The Neumann gap of a polyomino of 16 squares

· · · A · · · · ·
· · B C D · · · ·
· · · E · · · · ·
F G H I J K L M N
· · O · · · · · ·
· · P · · · · · ·

With ∂ψ/∂n = 0 on the boundary of these 16 unit squares, the continuum −∇² has λ₁ = 0. Bound λ₂. Does the Payne–Weinberger bound for convex regions survive?

Bounds are rounded outwards (lower ones down, upper ones up). Widths and ratios come from the printed bounds.

Let m be the mean of ψ on a square. Over adjacent pairs, Σ(m − m′)² ≤ ∫|∇ψ|², and the variance within the squares is at most ∫|∇ψ|²/π². Adding the variances between and within them gives 1/λ₂ ≤ 1/a + 1/π², where a is the gap of the squares' graph Laplacian.

The graph is a tree. Join every pair of squares by its path. By Cauchy–Schwarz, 16/a is at most the largest total length of the paths through one link.

link | smaller side | sizes | each side's summed distances to it | total length
IJ | JKLMN | 5, 11 | 10, 23 | 5×11 + 11×10 + 5×23 = 280
EI | ABCDE | 5, 11 | 7, 26 | 5×11 + 11×7 + 5×26 = 262
HI | FGHOP | 5, 11 | 6, 27 | 5×11 + 11×6 + 5×27 = 256
JK | KLMN | 4, 12 | 6, 34 | 4×12 + 12×6 + 4×34 = 256
CE | ABCD | 4, 12 | 3, 37 | 4×12 + 12×3 + 4×37 = 232
KL | LMN | 3, 13 | 3, 46 | 3×13 + 13×3 + 3×46 = 216
LM | MN | 2, 14 | 1, 59 | 2×14 + 14×1 + 2×59 = 160
GH | FG | 2, 14 | 1, 41 | 2×14 + 14×1 + 2×41 = 124
HO | OP | 2, 14 | 1, 41 | 2×14 + 14×1 + 2×41 = 124
MN | N | 1, 15 | 0, 73 | 15 + 73 = 88
FG | F | 1, 15 | 0, 55 | 15 + 55 = 70
OP | P | 1, 15 | 0, 55 | 15 + 55 = 70
AC | A | 1, 15 | 0, 51 | 15 + 51 = 66
BC | B | 1, 15 | 0, 51 | 15 + 51 = 66
CD | D | 1, 15 | 0, 51 | 15 + 51 = 66

So a ≥ 2/35 and λ₂ ≥ 0.0568. The Laplacian has the diagonal (1, 1, 4, 1, 2, 1, 2, 3, 3, 2, 2, 2, 2, 1, 2, 1). With 0.0893 taken off it, the pivots are 0.911, 0.911, 1.71, 0.327, 0.289, 0.911, 0.813, 1.68, −1.15, 2.78, 1.55, 1.27, 1.12, 0.019, 1.10, 0.00025. Only I's is negative, so a > 0.0893 and λ₂ ≥ 0.0884. From above, try a bilinear ψ with these corner values:

 ·  ·  · −7 −7  ·  ·  ·  ·  ·
 ·  · −7 −7 −7 −7  ·  ·  ·  ·
 ·  · −7 −6 −6 −7  ·  ·  ·  ·
−8 −8 −7 −4 −1  6 13 18 21 22
−8 −8 −7 −5  0  6 13 18 21 22
 ·  · −7 −7  ·  ·  ·  ·  ·  ·
 ·  · −7 −7  ·  ·  ·  ·  ·  ·

Summed from A to P, ∫|∇ψ|² = (0 + 4 + 6 + 4 + 96 + 0 + 6 + 40 + 100 + 256 + 294 + 150 + 54 + 6 + 16 + 0)/6 = 172, ∫ψ² = (1764 + 1642 + 1524 + 1642 + 696 + 2304 + 2028 + 1210 + 274 + 400 + 3396 + 8724 + 13716 + 16644 + 1528 + 1764)/36 = 1646 and ∫ψ = 1/4. Without its mean, ψ gives λ₂ ≤ 0.105. On triangles of diameter h, Crouzeix–Raviart elements with Liu's correction, and conforming linear ones, give these lower and upper bounds:

h | edges | lower | upper | width/upper | time
1 | 113 | 0.092 | 0.104 | 12% | 9 ms
1/2 | 418 | 0.0959 | 0.1005 | 4.6% | 20 ms
1/4 | 1604 | 0.0973 | 0.0991 | 1.8% | 40 ms
1/8 | 6280 | 0.09784 | 0.09854 | 0.71% | 0.2 s (also bounding λ₃ to λ₆)

The farthest corners are 9 apart across and 1 in height. For a convex region, Payne and Weinberger would give λ₂ ≥ π²/82 = 0.120. Here that is false: it is 1.22 times the upper bound 0.09854, and the bilinear trial state already refutes it.